Bounds on ground-state correlations in the Hubbard model on the decorated diamond lattice at n = 3/4

Spin-½ electrons move on an infinite three-dimensional lattice with sites A, B, C, D, E and F in each cell. Each cell's bonds, with the far end's cell offset in brackets, are A–C, B–C, B–D, B–E, B–F, D–A(1,0,0), E–A(0,1,0), F–A(0,0,1). Coordination numbers are 4 for A and B, and 2 for C, D, E and F.

  H = −Σ_bonds t T_ij + Σ_sites U d_i,

with T_ij = Σ_σ (c†_iσ c_jσ + h.c.), n_i = n_i↑ + n_i↓ and d_i = n_i↑ n_i↓. Here t = 1 and U = 8. There are n = 3/4 electrons per site, or 9/2 per cell, and e is the ground-state energy per site. What can be proved about ⟨d(C000)⟩ and ⟨S(A000)·S(C000)⟩, with S_i the spin at i, and about other local means, in any ground state averaged over the translations and point symmetries of H? Sites are named by position, so B100 is site B of cell (1,0,0).

Bounds and proved ranges are rounded outwards (lower ends down, upper ends up). Percentages and ratios come from the printed numbers.

Averaging also over spin rotations changes none of the means bounded here. The state's expectation values (moments) have the given density, and obey four more kinds of constraint. Minimizing and maximizing a mean over all symmetric moments that do so is a semidefinite program, whose dual certifies the range.

Positivity: ⟨O†O⟩ ≥ 0 for every O on one bond, and for all linear combinations of the following. Operators are taken from windows: those of radius 0 to 4, counted in bonds, around the site C000 hold 1, 3, 9, 15 and 33 sites. The largest supplies c_i; b_i. That of radius 3 supplies S_i; {n_i, n_i²}; c_i c_i; c†_i c_j; c_i c_j; ñ_i c_j; S_i c_j; c†_i c_j c_j; S_i S_j. Here a pair i, j is a bond; ñ_i = n_i − 1; b_iσ = (2n_i,−σ − 1)c_iσ. Adjoints and all spin components are included. These involve 840 moments and give e ≥ −0.832.

Energy: a ground state lies below every trial state. Uncorrelated sites, filled at random so as to minimize just the on-site terms, have energy 0. A Hartree–Fock state in a doubled cell (local spins up to 0.43, a net spin of 0.06 per site, densities that differ by up to 0.47 on equivalent sites) gives e ≤ −0.583. Separate rods holding 7/8 of the bonds, in matrix-product states of bond dimension 120, give e ≤ −0.644. So the moments' energy is held below −0.644.

Stationarity: ⟨[H, O]⟩ = 0 for every number-conserving O. A search among O of low degree gave 35 independent equations with no new moments, raising the bound to −0.828. Examples follow. We write P_ij = c†_i↑ c†_i↓ c_j↓ c_j↑ + h.c., X_ij = Σ_σ (c†_iσ c_jσ + h.c.) n_i,−σ, Y_ij = Σ_σ (c†_iσ c_jσ + h.c.)(n_i,−σ − n_j,−σ)², S_ij = ½ c†_i σ c_j + h.c. (σ being the Pauli matrices) and R_kij = c†_k↑ c†_k↓ (c_i↓ c_j↑ + c_j↓ c_i↑) + h.c.
O = Σ_σ c†_iσ c_jσ − h.c., with i = C100, j = A100, gives after merging equivalent terms
  −2⟨n(A100)⟩ + 2⟨n(C100)⟩ − ⟨T(A100,B100)⟩ − 8⟨X(A100,C100)⟩ + 8⟨X(C100,A100)⟩ + 3⟨T(D000,C100)⟩ = 0.
Without stationarity, the moments found at the lowest and highest ⟨d(C000)⟩ make it −1.55 and 1.95.
O = Σ_σ n_i,−σ c†_iσ c_jσ − h.c., with i = C100, j = A100, gives after merging equivalent terms
  4⟨d(C100)⟩ − ⟨n(A100) n(C100)⟩ + 4⟨S(A100)·S(C100)⟩ + 2⟨P(A100,C100)⟩ − 4⟨X(A100,C100)⟩ + 4⟨X(C100,A100)⟩ + 4⟨Y(A100,C100)⟩ + 3⟨X(D000,C100)⟩ − 0.5⟨n(C100) T(A100,B100)⟩ + 2⟨S(C100)·S(A100,B100)⟩ + ⟨R(C100,A100,B100)⟩ = 0.
Without stationarity, the moments found at the lowest and highest ⟨d(C000)⟩ make it −1.20 and 1.90.
O = Σ_σ n_i,−σ c†_iσ c_jσ − h.c., with i = A100, j = C100, gives after merging equivalent terms
  4⟨d(A100)⟩ + ⟨X(A100,B100)⟩ − ⟨n(A100) n(C100)⟩ + 4⟨S(A100)·S(C100)⟩ + 2⟨P(A100,C100)⟩ + 4⟨X(A100,C100)⟩ − 4⟨X(C100,A100)⟩ + 4⟨Y(A100,C100)⟩ − 1.5⟨n(A100) T(D000,C100)⟩ + 6⟨S(A100)·S(D000,C100)⟩ + 3⟨R(A100,D000,C100)⟩ = 0.
Without stationarity, the moments found at the lowest and highest ⟨d(C000)⟩ make it 0.29 and −0.28.

Stability: the state is a ground state of H − μN for some chemical potential μ, so ⟨O†[H − μN, O]⟩ ≥ 0. This is imposed for linear combinations of one-site operators from the window of radius 3. Since μ is unknown, they have to conserve N. For Hermitian O it is the sum rule ⟨[O, [H, O]]⟩ ≥ 0:
  O = d(C000) gives 2⟨X(C000,A000)⟩ ≥ 0;
  O = n(C000) gives 2⟨T(A000,C000)⟩ ≥ 0.

The table has the proved ranges as constraints are added, and then as some are weakened again.
constraints | ⟨d(C000)⟩ | ⟨S(A000)·S(C000)⟩ | seconds
single bonds and energy | 0.0000 to 0.1999 | −0.545 to 0.129 | <0.1
positivity and energy | 0.0000 to 0.0700 | −0.260 to 0.085 | 10
+ stationarity | 0.0013 to 0.0483 | −0.249 to 0.081 | 11
+ stability | 0.0013 to 0.0483 | −0.249 to 0.081 | 11
all four, with the mean-field ceiling −0.583 | 0.0000 to 0.0597 | −0.259 to 0.116 | 11
no energy ceiling | 0.0000 to 0.4316 | −0.287 to 0.188 | 9
no energy ceiling and no stability | 0.0000 to 0.5324 | −0.287 to 0.188 | 8
For ⟨d(C000)⟩, stationarity narrows the range by 33%. With no ceiling it is 9.2 times as wide, and there stability cuts 19% of the range. For ⟨S(A000)·S(C000)⟩, stationarity narrows the range by 4.3%. With no ceiling it is 1.4 times as wide.

With all constraints, the proved ranges are these, beside uncertified values.
mean | bonds apart | proved range | best trial state | mean field
⟨n(C000)⟩ | 0 | 0.678 to 0.869 | 0.772 | 0.816
⟨n(A000)⟩ | 0 | 0.512 to 0.894 | 0.706 | 0.618
⟨d(C000)⟩ | 0 | 0.0013 to 0.0483 | 0.0103 | 0.0133
⟨d(A000)⟩ | 0 | 0.002 to 0.104 | 0.029 | 0.040
⟨T(A000,C000)⟩ | 1 | 0.499 to 0.813 | 0.584 | 0.571
⟨T(A000,B000)⟩ | 2 | −0.412 to 0.486 | 0.075 | 0.125
⟨T(C000,D000)⟩ | 2 | −0.213 to 0.336 | 0.086 | 0.001
⟨S(A000)·S(C000)⟩ | 1 | −0.249 to 0.081 | −0.107 | −0.050
⟨S(C000)·S(D000)⟩ | 2 | −0.188 to 0.250 | −0.030 | 0.017
⟨S(A000)·S(B000)⟩ | 2 | −0.387 to 0.250 | −0.004 | −0.049
⟨n(A000) n(C000)⟩ | 1 | 0.362 to 0.636 | 0.495 | 0.442
⟨n(C000) n(D000)⟩ | 2 | 0.398 to 0.783 | 0.586 | 0.659
⟨n(A000) n(B000)⟩ | 2 | 0.113 to 0.848 | 0.492 | 0.369
⟨P(A000,C000)⟩ | 1 | −0.026 to 0.067 | 0.014 | 0.018

The sign of the spin correlation is left open for ⟨S(A000)·S(C000)⟩, ⟨S(C000)·S(D000)⟩ and ⟨S(A000)·S(B000)⟩. The ranges exclude none of the mean-field values. The energy itself is known to 29% of the 0.644 gained over the uncorrelated sites: −0.828 ≤ e ≤ −0.644.